Ranking five arrangements of LiHeH⁴⁺ at R = 2 bohr

Two electrons move in the continuum around fixed charges Z = 3, 2 and 1. In atomic units Ĥ is the sum of h = −∇²/2 − ΣZ/r for each electron and the Coulomb energies among the electrons and among the centres. With R = 2, the shapes are:
(a) Li and H are each a distance R from He, at an angle of 90° (Cs)
(b) He and H are each a distance R from Li, at an angle of 120° (Cs)
(c) Li and He are each a distance R from H, at an angle of 120° (Cs)
(d) Li and H are each a distance R from He, at an angle of 120° (Cs)
(e) Li, He and H form an equilateral triangle of side R (Cs)
How are their lowest singlets and triplets ordered?

Bounds are rounded outwards (lower ones down, upper ones up). Widths come from the printed bounds.

Each shape's own Coulomb energy, and certified bounds on its lowest one-electron levels, are:

shape | centres' energy | lower bounds on the levels of h
(a) | 2/2 + 6/2 + 3/2.828 ≈ 5.061 | 1a′ −5.877, 2a′ −4.025, 3a′ −2.641
(b) | 3/2 + 6/2 + 2/3.464 ≈ 5.077 | 1a′ −6.013, 2a′ −3.835, 3a′ −2.726
(c) | 2/2 + 3/2 + 6/3.464 ≈ 4.232 | 1a′ −5.586, 2a′ −3.425, 3a′ −2.794
(d) | 2/2 + 6/2 + 3/3.464 ≈ 4.866 | 1a′ −5.804, 2a′ −4.013, 3a′ −2.475
(e) | 2/2 + 3/2 + 6/2 = 5.5 | 1a′ −6.020, 2a′ −4.055, 3a′ −2.930

The electrons' repulsion is positive, so filling those levels gives a lower bound, called bare. Bazley's bound restores part of the repulsion, by the Cauchy–Schwarz inequality 1/r₁₂ ≥ (Q r₁₂ Q)⁻¹ on a set Q of orbital pairs. Correlated Gaussians give the upper bound. If that lies below Bazley's bound ρ on the next level of the same symmetry (or a later one, if several are treated together), their residual, weighted by the inverse kinetic energy, gives a third lower bound (Temple and Lehmann). The lowest singlet has no node and so is totally symmetric, while for other spins the lower bounds are taken over every symmetry and Gaussians are tried in the likeliest. The leading configurations' weights are uncertified. Energies below include the centres' own, unrounded. Each enclosure's width is divided by the difference between the table's highest and lowest upper bounds, and braces group overlapping enclosures.

singlet | lowest found | bare | Bazley | best enclosure | width
(a) | ¹A′ (1a′)² 92% | −6.694 | −5.142 | [−4.9963911, −4.9963347] | 0.015%
(b) | ¹A′ (1a′)² 95% | −6.949 | −5.390 | [−5.2374784, −5.2374436] | 0.0090%
(c) | ¹A′ (1a′)² 96% | −6.940 | −5.380 | [−5.2229394, −5.2229185] | 0.0054%
(d) | ¹A′ (1a′)² 92% | −6.742 | −5.195 | [−5.0610214, −5.0609626] | 0.015%
(e) | ¹A′ (1a′)² 93% | −6.540 | −4.993 | [−4.8524870, −4.8524236] | 0.016%

So (b) < (c) < (d) < (a) < (e), with (b) the lowest of these by at least 0.0145042. Of 10 comparisons with the upper bounds, the bare bounds settle 0, Bazley's 8 and the best 10. Without the centres' energy the order is (e) < (b) < (a) < (d) < (c).

triplet | lowest found | bare | Bazley | best enclosure | width
(a) | ³A′ 1a′ 2a′ over 99% | −4.842 | −4.315 | [−4.3005731, −4.3005284] | 0.010%
(b) | ³A′ 1a′ 2a′ over 99% | −4.771 | −4.243 | [−4.2190157, −4.2189643] | 0.012%
(c) | ³A′ 1a′ 2a′ 99% | −4.779 | −4.467 | [−4.4609904, −4.4609310] | 0.014%
(d) | ³A′ 1a′ 2a′ over 99% | −4.951 | −4.431 | [−4.4187771, −4.4187391] | 0.0087%
(e) | ³A′ 1a′ 2a′ over 99% | −4.575 | −4.041 | [−4.0238791, −4.0238099] | 0.016%

So (c) < (d) < (a) < (b) < (e), with (c) the lowest of these by at least 0.0421539. Of 10 comparisons with the upper bounds, the bare bounds settle 0, Bazley's 10 and the best 10. Without the centres' energy the order is (e) < (a) < (b) < (d) < (c).